Lower bounds from spin-reflection positivity for a C₁₀H₁₀ non-Kekulé diradical with one hexagon in the Hubbard model

The molecule is C₁₀H₁₀, with the SMILES [CH2]c1cc([CH2])cc(C=C)c1. Its 10 carbons, numbered in that order, have one π orbital each, and the 10 bonds are 1–2–3–4–5, 6–7–8–9, 2–10, 4–6 and 7–10. The Hamiltonian is H = −t Σ hᵢⱼ + U Σ nᵢ↑nᵢ↓, where hᵢⱼ = Σσ (c†ᵢσ cⱼσ + h.c.) hops along a bond. Here t = 1 and U = 1, so energies are in units of t.

E(M) is the lowest energy of this finite lattice model with 10 π electrons and Sᶻ = M, that is, with total spin at least M. We certify these energies and the spin gap.

Bounds are rounded outwards (lower ones down, upper ones up), unless marked ≈. Differences and percentages come from the printed numbers, and errors marked < are rounded up.

Atoms 1, 3, 5, 6, 8 and 10 form one sublattice, against four in the other, and we start from half the difference, M = 1. Exchange particles and holes for the down spins, with a sign on one sublattice. A state becomes a 210×210 matrix W, indexed by the occupations a of six up electrons and b of six down holes. H acts as L(W) = TW + WT + D∘W, where T is the spinless hopping, ∘ multiplies entries, and D(a, b) = 6 − a·b. The cross term is minus a Gram matrix.

Replacing a Hermitian W by |W| can't raise that term and changes no other, so some lowest state has W₀ ⪰ 0 (Lieb). If W ≻ 0 and L(W) ⪰ eW, then E(1) tr(W₀W) = tr(W₀L(W)) ≥ e tr(W₀W). This matrix form of Barta's bound needs only 210×210 factorizations for 44,100 amplitudes. The Hückel levels are ±2.255, ±1.558, ±1.414, ±0.697 and 0 (twice). W = 1 has L(W) = 2T, so the lowest six give e ≈ 2×(−5.924) = −11.848. The best determinant found gives −9.61041 and a converged Lanczos vector −9.75928. Errors below are measured from the latter, as shares of the correlation energy between the two, 0.14887.

The matrix exp(−βT) is a projected spin-density-wave state, and multiplying its entries by exp(−gD), a Gutzwiller factor, keeps it positive. With tr W² = 1 and δ = 10⁻⁷ added to the diagonal, the largest e and the Rayleigh quotient bracket E(1) (a dash is below −100):

β | g = 0 | g = 0.05 | g = 0.1 | g = 0.2 | g = 0.3
0.3 | [−10.67, −5.3] | [−10.71, −5.1] | [−10.74, −4.9] | [−10.9, −4.5] | [−10.9, −4.2]
0.5 | [−10.28, −7.2] | [−10.32, −7.1] | [−10.36, −6.9] | [−10.45, −6.5] | [−10.53, −6.1]
0.7 | [−10.10, −8.3] | [−10.10, −8.2] | [−10.14, −8.1] | [−10.22, −7.8] | [−10.30, −7.4]
1.5 | [–, −9.43] | [−33, −9.45] | [−14.4, −9.46] | [−9.90, −9.41] | [−9.97, −9.28]
3 | [–, −9.58] | [−50, −9.64] | [−24, −9.690] | [−19.5, −9.716] | [−17.9, −9.659]
10 | [–, −9.57] | [–, −9.64] | [–, −9.697] | [–, −9.734] | [–, −9.687]

The best lower bound here, at β = 1.5 and g = 0.2, errs by 95%, and the best upper bound, at β = 10 and g = 0.2, by 17%. The latter state's own lower bound is worse than that of W = 1. Lanczos vectors grown from W = 1 needn't be positive, so δ is tuned for their lower bounds.

steps | least eigenvalue of W | δ | E(1) ≥ | error | E(1) ≤ | error
4 | −0.05 | 0.1 | −10.49 | 491% | −7.840 | >1000%
8 | −0.02 | 0.1 | −9.99 | 155% | −9.557 | 136%
12 | −0.006 | 0.1 | −10.13 | 249% | −9.7524 | 4.6%
16 | −4×10⁻⁴ | 0.003 | −9.90 | 95% | −9.75914 | 0.094%
24 | −4×10⁻⁶ | 10⁻⁴ | −9.784 | 17% | −9.75928 | <0.007%

After 67 Lanczos steps, W's eigenvalues begin 0.982, 0.115, 0.078, 0.069 and 0.058. With δ = 10⁻⁷ it proves −9.75930 ≤ E(1) ≤ −9.75928, in 0.2 s. Other sectors go the same way.

M | size of W | free electrons | E(M) ≥ | E(M) ≤ | E(M) − E(M − 1)
0 | 252 | −11.848 | −9.7593 | −9.7592 | –
1 | 210 | −11.848 | −9.7593 | −9.7592 | [−0.0001, 0.0001]
2 | 120 | −10.454 | −8.6410 | −8.6409 | [1.1182, 1.1184]
3 | 45 | −7.626 | −6.2517 | −6.2516 | [2.3892, 2.3894]
4 | 10 | −4.510 | −3.6861 | −3.6860 | [2.5655, 2.5657]
5 | 1 | 0.000 | 0.0000 | 0.0000 | [3.6860, 3.6861]

So E(1) belongs to a triplet, no state lies more than 0.0001 below it, and the lowest state of higher spin is 1.1182 to 1.1184 above it, against 1.394 for free electrons.